Casimir inequalities for the spin-(1, ½) Heisenberg sawtooth chain

Each cell n ∈ ℤ has spins aₙ and bₙ of lengths 1 and ½ (ħ = 1), and

H = Σₙ [2 (aₙ·bₙ + bₙ·aₙ₊₁) − 3 aₙ·aₙ₊₁].

Bound the ground-state energy per cell, e, in exact rationals by adding angular momenta.

Bounds and percentage ranges are rounded outwards (lower ends down, upper ends up), but a fraction's decimal after ≈ is rounded to the nearest. The gap and percentages come from the printed bounds.

Averaged over n, let x = ⟨aₙ·bₙ + bₙ·aₙ₊₁⟩/2 and y = ⟨aₙ·aₙ₊₁⟩, so that e = 4x − 3y. A block here is two groups of spins, with one coupling inside each and one between them. The pairs in a group of total length A add up to [A(A + 1) − Σs(s + 1)]/2, and groups of lengths A ≥ B have a scalar product in [−B(A + 1), AB]. A block's lowest level, averaged over its images under the lattice's symmetries, is a linear inequality on the means, and a linear program combines these.

Single bonds give x ≥ −1 and y ≤ 1, so e ≥ −4 − 3 = −7.

Blocks of three spins:
- b₁·(a₁ + a₂) ≥ −½×(2 + 1), so x ≥ −3/4 (the last optimum had −1).
Then e = 4x − 3y ≥ −3 − 3 = −6. An optimal point is x = −3/4, y = 1. Such blocks of four, five or six gain nothing in x and y alone.

All two-group blocks of up to six among seven consecutive spins (ordered a₁, b₁, a₂, …), with 9 unknowns, stay at −6.

From above, take products of blocks in which two groups at full length are coupled to their least total spin. The projection theorem gives the moments, and a bond between blocks has their product. Periods of 1, 2, 3 and 4 cells were searched.
- Single spins, repeated every cell: point a₁ up and b₁ down. Then x = −1/2 and y = 1, so e ≤ −5.
- Pairs: nothing lower was found.
- Up to five spins, repeated every three cells: couple a₂ + a₃ + a₄ (spin 3) with b₂ + b₃ (spin 1) to total spin 2, pointing up, so that, for example, ⟨a₂·b₂⟩ = −2/3, ⟨aᶻ₂⟩ = 8/9 and ⟨bᶻ₂⟩ = −1/3; point b₁ down. Then x = (−2×4/9 − 4×2/3)/6 = −16/27 and y = (64/81 + 2×1)/3 = 226/243, so e ≤ −418/81 ≈ −5.1605.

Numerically, locally translation-invariant density matrices on 9 spins certify e ≥ −5.700 (2 s for the best cluster tried), and a matrix-product state of bond dimension 32 certifies e ≤ −5.660 (0.6 s). The gap between the rational bounds −6 and −418/81 is 0.840, about 15% of |e| ≈ 5.660. By the numerical bounds, the rational lower bound's own error is 35 to 41% of that gap.

The matrix-product state has x = −0.7027 and y = 0.9497 (uncertified). Its excess over −6 is the sum of each inequality's slack times its multiplier:

inequality | slack | multiplier | product
x ≥ −3/4 | 0.0473 | 4 | 0.1892
y ≤ 1 | 0.0503 | 3 | 0.1509

These products, from the rounded means, add up to 0.3401.